Weighted clusters for the transverse-field Ising antiferromagnet on the hexaboride net, J = (1, 1), h = 2.5

Spins 1/2 with Pauli matrices X, Y, Z sit on the infinite hexaboride net (octahedra joined into a cubic array). Its 3D cell has six sites (A1 to A6), and A3(1,0,0) is A3 shifted by (1,0,0) cells. Each cell's 15 bonds form two symmetry classes:
class 1, J₁ = 1: A1–A2, A1–A4, A1–A5, A1–A6, A2–A3, A2–A4, A2–A6, A3–A4, A3–A5, A3–A6, A4–A5, A5–A6 (making octahedra)
class 2, J₂ = 1: A1–A3(1,0,0), A2–A5(0,−1,0), A4–A6(0,0,1) (making dimers)
H = Σ J ZᵢZⱼ − h Σ Xᵢ counts each bond once, with h = 2.5. Bound the ground-state energy per site, e.

Bounds are rounded outwards (lower ones down, upper ones up). Gaps and percentages come from the printed numbers.

Let z₁, z₂ be the means of ⟨ZZ⟩ over each class and x that of ⟨X⟩ over the sites. Then e = 2z₁ + 0.5 z₂ − 2.5 x. A site's X term anticommutes with its half of its bonds, of norm 2.5. Their squares add, so e ≥ −√(2.5² + 2.5²) ≥ −3.5356.

Any state bounds e from above. These repeat a unit along the given cell vectors, perhaps with commuting or disjoint gates on top, so that interval arithmetic can evaluate them on the infinite lattice.
optimized unit | repeated by | e ≤
twelve unentangled spins | (1,1,0) (1,0,1) (0,1,1) | −2.5278
twelve spins with 30 commuting gates exp(−iθSᶻSᶻ), one a bond, in local axes | (1,1,0) (1,0,1) (0,1,1) | −2.6831
one 12-site cluster | (1,1,0) (1,0,1) (0,1,1) | −2.6639
one 12-site cluster joined by three 4-site gates | (1,1,0) (1,0,1) (0,1,1) | −2.7024

For Anderson's cluster bound, spread one cell's total couplings, 12 for z₁, 3 for z₂ and −15 for x, over the matching terms in a cluster, to make an operator W. Averaged over its symmetry copies, ⟨W⟩ = 6e in the ground state, so e ≥ λ/6 for its lowest eigenvalue λ. The weights can be tuned, and other terms added with weights that cancel over equivalent places, since neither changes that average. These are six of 43 clusters tried with tuned weights, each the best trade-off of bound and simplicity in its size range, except IV, picked as a weaker contrast:
I, A1 with four of its five neighbours: A1, A3(1,0,0), A2, A4, A6
II, A1 with its five neighbours and one further site: A1, A2, A4, A5, A6, A3, A3(1,0,0)
III, a class-1 triangle with its six neighbours: A1, A2, A6, A3, A4, A5, A3(1,0,0), A4(0,0,−1), A5(0,−1,0)
IV, a class-2 bond with its eight neighbours: A1, A3(1,0,0), A2, A4, A5, A6, A2(1,0,0), A4(1,0,0), A5(1,0,0), A6(1,0,0)
V, A1 with its five neighbours and five further sites: A1, A2, A4, A5, A6, A3, A3(1,0,0), A2(0,1,0), A4(0,0,−1), A5(0,−1,0), A6(0,0,1)
VI, a class-1 square with its six neighbours and two further sites: A1, A2, A3, A5, A4, A6, A4(0,0,−1), A6(0,0,1), A1(−1,0,0), A2(0,1,0), A3(1,0,0), A5(0,−1,0)

The table has certified lower bounds on e, with the number of free weights in brackets. The gap is from a row's best bound to the best trial state's energy, relative to that energy's magnitude, 2.7024.
cluster | sites | bonds by class | equal weights | tuned weights | added pair terms | added three-site terms | gap | seconds
I | 5 | 5+1 | −2.9143 | −2.8210 (5) | −2.7840 (12) | −2.7806 (30) | 2.9% | 0.1
II | 7 | 12+1 | −2.8419 | −2.7671 (5) | −2.7499 (12) | −2.7490 (36) | 1.7% | 0.5
III | 9 | 12+3 | −2.7955 | −2.7401 (4) | −2.7360 (11) | −2.7359 (66) | 1.2% | 0.7
IV | 10 | 16+1 | −2.9180 | −2.7513 (2) | −2.7512 (4) | −2.7507 (11) | 1.8% | 0.9
V | 11 | 12+5 | −2.8124 | −2.7281 (7) | −2.7235 (31) | −2.7234 (187) | 0.78% | 9
VI | 12 | 12+6 | −2.8243 | −2.7234 (1) | none free | not run | 0.78% | 0.9
On V, tuned weights close 77% of the gap from −2.8124, added pair terms 4.2% and added three-site terms 0.091%. The 9 sites of III beat the 10 of IV by 0.0148.

Number the sites of VI from 1 to 12. Each row's terms share its weight evenly.
for | terms | equal weight | mean in a ground state of that W | tuned weight
z₁ | 1–2, 1–4, 1–5, 1–6, 2–3, 2–5, 2–6, 3–4, 3–5, 3–6, 4–5, 4–6 | 12 | −0.235 | 12
z₂ | 1–11, 2–12, 3–9, 4–10, 5–8, 6–7 | 3 | −0.227 | 3
x | 1, 2, 3, 4, 5, 6 | −7.5 | 0.820 | −14.4
x | 7, 8, 9, 10, 11, 12 | −7.5 | 0.973 | −0.6
Equal weights let x be 0.820 on site 1 but 0.973 on the equivalent site 7. Tuning gives these two terms the weights −2.4 and −0.10, and both means become 0.908 in a mixture of the tuned W's lowest states. With these rounded weights, interval Cholesky factorization proves W ≥ −16.3402, so e ≥ −2.7234.

So −2.7234 ≤ e ≤ −2.7024, which is 0.1746 to 0.1956 below the unentangled state's −2.5278. Diagonalizing 12 sites with periods (1,1,0) (1,0,1) (0,1,1) gives an uncertified −2.7225.
uncertified mean | optimum of cluster V | best trial state | difference × coefficient in e
z₁ | −0.1600 | −0.1398 | 0.0404
z₂ | −0.2679 | −0.1890 | 0.0395
x | 0.9077 | 0.9314 | −0.0593
The last column adds up to 0.0206, which differs from cluster V's gap of 0.0210 owing to rounding.

Retuning cluster V, without added terms, at other values of h gives these bounds, beside its uncertified means:
h | e ≥ | z₁ | z₂ | x
1 | −1.5482 | −0.30 | −0.68 | 0.61
1.5 | −1.8874 | −0.25 | −0.52 | 0.75
2 | −2.2883 | −0.20 | −0.38 | 0.85
3 | −3.1892 | −0.14 | −0.22 | 0.94
3.5 | −3.6621 | −0.12 | −0.18 | 0.95
4.5 | −4.6268 | −0.09 | −0.13 | 0.97
Used as a trial state at another h, the original ground state has energy e + (−x)(h − 2.5), which can't be below that row's bound. Since e ≤ −2.7024, h = 3.5 gives x ≤ (−3.6621 + 2.7024)/(−1) ≤ 0.960 and h = 2 gives x ≥ (−2.2883 + 2.7024)/0.5 ≥ 0.828.